An SU(N) antiferromagnet on a graph of nine sites and 13 bonds

Each site has one of N colours A, B, …, and Pᵢⱼ swaps two sites. Enclose the lowest eigenvalue E₀ of
  (a) H = P₁₂ + P₁₃ + P₂₃ + P₂₄ + P₃₄ + P₃₅ + P₄₅ + P₄₆ + P₅₆ + P₆₇ + P₇₈ + P₇₉ + P₈₉, with N = 4
  (b) H = 4P₁₂ + P₁₃ + 3P₂₃ + P₂₄ + P₃₄ + P₃₅ + P₄₅ + P₄₆ + 4P₅₆ + 3P₆₇ + 4P₇₈ + 4P₇₉ + 3P₈₉, with N = 3
  (c) H = 4P₁₂ + 4P₁₃ + 2P₂₃ + 2P₂₄ + 2P₃₄ + 4P₃₅ + 2P₄₅ + 2P₄₆ + P₅₆ + 4P₆₇ + 4P₇₈ + 4P₇₉ + 4P₈₉, with N = 4
  (d) H = 4P₁₂ + 4P₁₃ + 4P₂₃ + 3P₂₄ + P₃₄ + P₃₅ + 4P₄₅ + P₄₆ + 3P₅₆ + 4P₆₇ + P₇₈ + P₇₉ + 4P₈₉, with N = 4

Bounds are rounded outwards (lower ones down, upper ones up). Percentages come from the rounded numbers as printed.

(a) Each swap is ±1, so E₀ ≥ −13. A group of sites is classified by Young diagrams of at most N rows, written by their row lengths. The sum of the swaps of a new site with the group equals the content of the new box, its column minus its row (Jucys and Murphy). Too few colours forbid the lowest contents. The swaps of two new sites with a group add up to their two contents minus their own swap, which must be 1 if their boxes share a row and −1 if they share a column. Split H into the left sides of
  (1/2)(P₂₃ + P₂₄ + P₃₅ + P₄₅) ≥ −2: adding 2 and 5 to {3, 4} gives at least −2 − 3 + 1 from (1, 1), −1 + 0 − 1 from (2)
  (1/2)(P₁₃ + P₂₃ + P₃₄ + P₃₅) ≥ −3/2: site 3's box has content at least 1 − N = −3
  (1/2)(P₂₄ + P₃₄ + P₄₅ + P₄₆) ≥ −3/2: site 4's box has content at least −3
  P₁₂ + (1/2)P₁₃ + (1/2)P₄₆ + P₅₆ + P₆₇ + P₇₈ + P₇₉ + P₈₉ ≥ −7
The shared terms add up: 1/2 + 1/2 = 1 for P₁₃, P₄₆, P₂₃, P₂₄, P₃₅, P₄₅, P₃₄. So E₀ ≥ −12.

For an upper bound, take the antisymmetric states of colours ABD on sites 1, 2 and 3; ACD on sites 4, 5 and 6; ABD on sites 7, 8 and 9. A swap is −1 within a group, and between groups its mean is the chance that the two colours agree. So ⟨H⟩ = −1 − 1 − 1 + 2/9 + 2/9 + 2/9 − 1 − 1 − 1 + 2/9 − 1 − 1 − 1 = −73/9 ≤ −8.1111.

Hence −12 ≤ E₀ ≤ −8.1111, a gap of 34% of the trial energy's depth below the spectrum's mean (at 13/4).

(b) Each swap is ±1, so E₀ ≥ −31. Split H into the left sides of
  P₁₂ + P₂₃ + P₂₄ ≥ −2: site 2's box has content at least −2
  P₁₃ + P₂₃ + P₃₄ ≥ −2: site 3's box has content at least −2
  P₃₅ + P₄₅ + P₅₆ ≥ −2: site 5's box has content at least −2
  P₄₆ + P₅₆ + P₆₇ ≥ −2: site 6's box has content at least −2
  2(P₆₇ + P₇₈ + P₇₉) ≥ −4: site 7's box has content at least −2
  3P₁₂ + P₂₃ + 2P₅₆ + 2P₇₈ + 2P₇₉ + 3P₈₉ ≥ −13
Here 3 + 1 = 4 for P₁₂; 1 + 1 + 1 = 3 for P₂₃; 2 + 1 + 1 = 4 for P₅₆; 2 + 2 = 4 for P₇₈, P₇₉; 1 + 2 = 3 for P₆₇. So E₀ ≥ −25.

For an upper bound, take the antisymmetric states of colours ABC on sites 1, 2 and 3; ABC on sites 4, 5 and 6; ABC on sites 7, 8 and 9. So ⟨H⟩ = 4·(−1) − 1 + 3·(−1) + 1/3 + 1/3 + 1/3 − 1 − 1 + 4·(−1) + 3·(1/3) + 4·(−1) + 4·(−1) + 3·(−1) = −23.

Hence −25 ≤ E₀ ≤ −23, a gap of 6.0% of the trial energy's depth below the spectrum's mean (at 31/3).

(c) Each swap is ±1, so E₀ ≥ −39. Split H into the left sides of
  P₂₃ + P₂₄ + P₃₅ + P₄₅ ≥ −4: adding 2 and 5 to {3, 4} gives at least −2 − 3 + 1 from (1, 1), −1 + 0 − 1 from (2)
  P₁₃ + P₂₃ + P₃₄ + P₃₅ ≥ −3: site 3's box has content at least −3
  P₂₄ + P₃₄ + P₄₅ + P₄₆ ≥ −3: site 4's box has content at least −3
  4P₁₂ + 3P₁₃ + 2P₃₅ + P₄₆ + P₅₆ + 4P₆₇ + 4P₇₈ + 4P₇₉ + 4P₈₉ ≥ −27
Here 3 + 1 = 4 for P₁₃; 2 + 1 + 1 = 4 for P₃₅; 1 + 1 = 2 for P₄₆, P₂₃, P₂₄, P₄₅, P₃₄. So E₀ ≥ −37.

For an upper bound, take the antisymmetric states of colours ABCD on sites 1, 2, 3 and 5; B on site 4; ABCD on sites 6, 7, 8 and 9. So ⟨H⟩ = 4·(−1) + 4·(−1) + 2·(−1) + 2·(1/4) + 2·(1/4) + 4·(−1) + 2·(1/4) + 2·(1/4) + 1/4 + 4·(−1) + 4·(−1) + 4·(−1) + 4·(−1) = −111/4 = −27.75.

Hence −37 ≤ E₀ ≤ −27.75, a gap of 25% of the trial energy's depth below the spectrum's mean (at 39/4).

(d) Each swap is ±1, so E₀ ≥ −35. Split H into the left sides of
  P₂₃ + P₂₄ + P₃₅ + P₄₅ ≥ −4: adding 2 and 5 to {3, 4} gives at least −2 − 3 + 1 from (1, 1), −1 + 0 − 1 from (2)
  P₂₄ + P₃₄ + P₄₅ + P₄₆ ≥ −3: site 4's box has content at least −3
  4P₁₂ + 4P₁₃ + 3P₂₃ + P₂₄ + 2P₄₅ + 3P₅₆ + 4P₆₇ + P₇₈ + P₇₉ + 4P₈₉ ≥ −27
Here 3 + 1 = 4 for P₂₃; 1 + 1 + 1 = 3 for P₂₄; 2 + 1 + 1 = 4 for P₄₅. So E₀ ≥ −34.

For an upper bound, take the antisymmetric states of colours ABC on sites 1, 2 and 3; ABCD on sites 4, 5, 6 and 7; AC on sites 8 and 9. So ⟨H⟩ = 4·(−1) + 4·(−1) + 4·(−1) + 3·(1/4) + 1/4 + 1/4 + 4·(−1) − 1 + 3·(−1) + 4·(−1) + 1/4 + 1/4 + 4·(−1) = −105/4 = −26.25.

Hence −34 ≤ E₀ ≤ −26.25, a gap of 22% of the trial energy's depth below the spectrum's mean (at 35/4).